Mean-field theory and entanglement in the XY model in a field on a triangle

Each site has a spin ½ with Pauli matrices X, Y, Z, and a string is a product of these. Is the lowest energy of a product of single-site states also a lower bound on the lowest eigenvalue E₀?
  (a) H = −2X₁X₂ − 2X₁X₃ − 2X₂X₃ + Y₁Y₂ + Y₁Y₃ + Y₂Y₃ − 3Z₁ − 3Z₂ − 3Z₃
  (b) H = X₁X₂ + X₁X₃ + X₂X₃ + 4Y₁Y₂ + 4Y₁Y₃ + 4Y₂Y₃ − 5Z₁ − 5Z₂ − 5Z₃
  (c) H = X₁X₂ + X₁X₃ + X₂X₃ + Y₁Y₂ + 3Y₁Y₃ + Y₂Y₃ − 3Z₁ − 3Z₂ − 3Z₃

Bounds are rounded outwards (lower ones down, upper ones up). Percentages come from the rounded numbers as printed.

(a) Such a product, with Bloch vectors (xᵢ, yᵢ, zᵢ), has the energy E = −2x₁x₂ − 2x₁x₃ − 2x₂x₃ + y₁y₂ + y₁y₃ + y₂y₃ − 3z₁ − 3z₂ − 3z₃. Each vector has length at most 1, so with one Lagrange multiplier for each site,
  L = 4(x₁² + y₁² + z₁²) + 4(x₂² + y₂² + z₂²) + 4(x₃² + y₃² + z₃²) ≤ 12,
and completing the squares gives
  2E + L + 27/4 = (1/4)(4z₁ − 3)² + (1/4)(4z₂ − 3)² + (1/4)(4z₃ − 3)² + (2x₁ − x₂ − x₃)² + 3(x₂ − x₃)² + (1/4)(4y₁ + y₂ + y₃)² + (3/20)(5y₂ + y₃)² + (18/5)y₃².
So every product of single-site states, and every mixture of them, has E ≥ −(12 + 27/4)/2 = −75/8 = −9.375.

Now allow entanglement, and take the state (unnormalized, with Z = 1 on ↑):
  4|↑↑↑⟩ + |↑↓↓⟩ + |↓↑↓⟩ + |↓↓↑⟩ on sites 1, 2 and 3, with ⟨Z₁⟩ = ⟨Z₂⟩ = ⟨Z₃⟩ = 15/19, ⟨X₁X₂⟩ = ⟨X₁X₃⟩ = ⟨X₂X₃⟩ = 10/19, ⟨Y₁Y₂⟩ = ⟨Y₁Y₃⟩ = ⟨Y₂Y₃⟩ = −6/19
This gives ⟨H⟩ = −2·(10/19) − 2·(10/19) − 2·(10/19) − 6/19 − 6/19 − 6/19 − 3·(15/19) − 3·(15/19) − 3·(15/19) = −213/19 ≤ −11.2105. That is 20% deeper than the bound on products. So mean-field theory gives no lower bound, and every ground state is entangled.

On any set of mutually anticommuting strings P, Σ⟨P⟩² ≤ 1, because the operator Σ⟨P⟩P has the mean Σ⟨P⟩² and squares to that same number. These inequalities can be added with weights. The weighted sets
  1 × {X₁X₃, Y₁Y₂, Z₁}
  1 × {X₂X₃, Y₁Y₃, Z₃}
  1 × {X₁X₂, Y₂Y₃, Z₂}
add up to ⟨X₁X₂⟩² + ⟨X₁X₃⟩² + ⟨X₂X₃⟩² + ⟨Y₁Y₂⟩² + ⟨Y₁Y₃⟩² + ⟨Y₂Y₃⟩² + ⟨Z₁⟩² + ⟨Z₂⟩² + ⟨Z₃⟩² ≤ 3. By Cauchy–Schwarz, with each squared coupling divided by its coefficient in that sum,
  ⟨H⟩² ≤ 3·(4 + 4 + 4 + 1 + 1 + 1 + 9 + 9 + 9) = 126,
so all states have ⟨H⟩ ≥ −3√14 ≥ −11.2250.

Hence −11.2250 ≤ E₀ ≤ −11.2105, a gap of 0.13% of the trial energy's depth below the spectrum's mean (at 0). Numerically (uncertified) E₀ ≈ −11.2111, so the lower bound has 96% of the slack.

(b) Here E = x₁x₂ + x₁x₃ + x₂x₃ + 4y₁y₂ + 4y₁y₃ + 4y₂y₃ − 5z₁ − 5z₂ − 5z₃. With
  L = 5(x₁² + y₁² + z₁²) + 5(x₂² + y₂² + z₂²) + 5(x₃² + y₃² + z₃²) ≤ 15,
we have
  2E + L + 15 = 5(z₁ − 1)² + 5(z₂ − 1)² + 5(z₃ − 1)² + (1/5)(5x₁ + x₂ + x₃)² + (2/15)(6x₂ + x₃)² + (14/3)x₃² + (1/5)(5y₁ + 4y₂ + 4y₃)² + (1/45)(9y₂ + 4y₃)² + (13/9)y₃².
So every product of single-site states has E ≥ −(15 + 15)/2 = −15.

Now allow entanglement, and take the state:
  7|↑↑↑⟩ + |↑↓↓⟩ + |↓↑↓⟩ + |↓↓↑⟩ on sites 1, 2 and 3, with ⟨Z₁⟩ = ⟨Z₂⟩ = ⟨Z₃⟩ = 12/13, ⟨X₁X₂⟩ = ⟨X₁X₃⟩ = ⟨X₂X₃⟩ = 4/13, ⟨Y₁Y₂⟩ = ⟨Y₁Y₃⟩ = ⟨Y₂Y₃⟩ = −3/13
This gives ⟨H⟩ = 4/13 + 4/13 + 4/13 + 4·(−3/13) + 4·(−3/13) + 4·(−3/13) − 5·(12/13) − 5·(12/13) − 5·(12/13) = −204/13 ≤ −15.6923. That is 4.6% deeper than the bound on products, so the ground state is entangled.

The weighted sets
  1 × {X₁X₃, Y₁Y₂, Z₁}
  1 × {X₂X₃, Y₁Y₃, Z₃}
  1 × {X₁X₂, Y₂Y₃, Z₂}
add up to ⟨X₁X₂⟩² + ⟨X₁X₃⟩² + ⟨X₂X₃⟩² + ⟨Y₁Y₂⟩² + ⟨Y₁Y₃⟩² + ⟨Y₂Y₃⟩² + ⟨Z₁⟩² + ⟨Z₂⟩² + ⟨Z₃⟩² ≤ 3. By Cauchy–Schwarz,
  ⟨H⟩² ≤ 3·(1 + 1 + 1 + 16 + 16 + 16 + 25 + 25 + 25) = 378,
so all states have ⟨H⟩ ≥ −3√42 ≥ −19.4423.

Hence −19.4423 ≤ E₀ ≤ −15.6923, a gap of 24% of the trial energy's depth below the spectrum's mean (at 0). Numerically E₀ ≈ −15.8745, so the lower bound has 95% of the slack.

(c) Here E = x₁x₂ + x₁x₃ + x₂x₃ + y₁y₂ + 3y₁y₃ + y₂y₃ − 3z₁ − 3z₂ − 3z₃. With
  L = 3(x₁² + y₁² + z₁²) + 3(x₂² + y₂² + z₂²) + 3(x₃² + y₃² + z₃²) ≤ 9,
we have
  2E + L + 9 = 3(z₁ − 1)² + 3(z₂ − 1)² + 3(z₃ − 1)² + (1/3)(3x₁ + x₂ + x₃)² + (1/6)(4x₂ + x₃)² + (5/2)x₃² + (1/3)(3y₁ + y₂ + 3y₃)² + (8/3)y₂².
So every product of single-site states has E ≥ −(9 + 9)/2 = −9.

Now allow entanglement, and take the state:
  6|↑↑↑⟩ + |↓↑↓⟩ on sites 1, 2 and 3, with ⟨Z₁⟩ = ⟨Z₃⟩ = 35/37, ⟨Z₂⟩ = 1, ⟨X₁X₂⟩ = ⟨Y₁Y₂⟩ = ⟨X₂X₃⟩ = ⟨Y₂Y₃⟩ = 0, ⟨X₁X₃⟩ = 12/37, ⟨Y₁Y₃⟩ = −12/37
This gives ⟨H⟩ = 12/37 + 3·(−12/37) − 3·(35/37) − 3 − 3·(35/37) = −345/37 ≤ −9.3243. That is 3.6% deeper than the bound on products, so the ground state is entangled.

The weighted sets
  4 × {X₁X₃, Y₁Y₂, Z₁}
  1 × {X₂X₃, Y₁Y₂, Z₂}
  3 × {X₁X₂, Y₁Y₃, Z₁}
  7 × {X₂X₃, Y₁Y₃, Z₃}
  5 × {X₁X₂, Y₂Y₃, Z₂}
add up to 8⟨X₁X₂⟩² + 4⟨X₁X₃⟩² + 8⟨X₂X₃⟩² + 5⟨Y₁Y₂⟩² + 10⟨Y₁Y₃⟩² + 5⟨Y₂Y₃⟩² + 7⟨Z₁⟩² + 6⟨Z₂⟩² + 7⟨Z₃⟩² ≤ 20. By Cauchy–Schwarz,
  ⟨H⟩² ≤ 20·(1/8 + 1/4 + 1/8 + 1/5 + 9/10 + 1/5 + 9/7 + 9/6 + 9/7) = 822/7,
so all states have ⟨H⟩ ≥ −10.8365.

Hence −10.8365 ≤ E₀ ≤ −9.3243, a gap of 16% of the trial energy's depth below the spectrum's mean (at 0). Numerically E₀ ≈ −9.3376, so the lower bound has over 99% of the slack.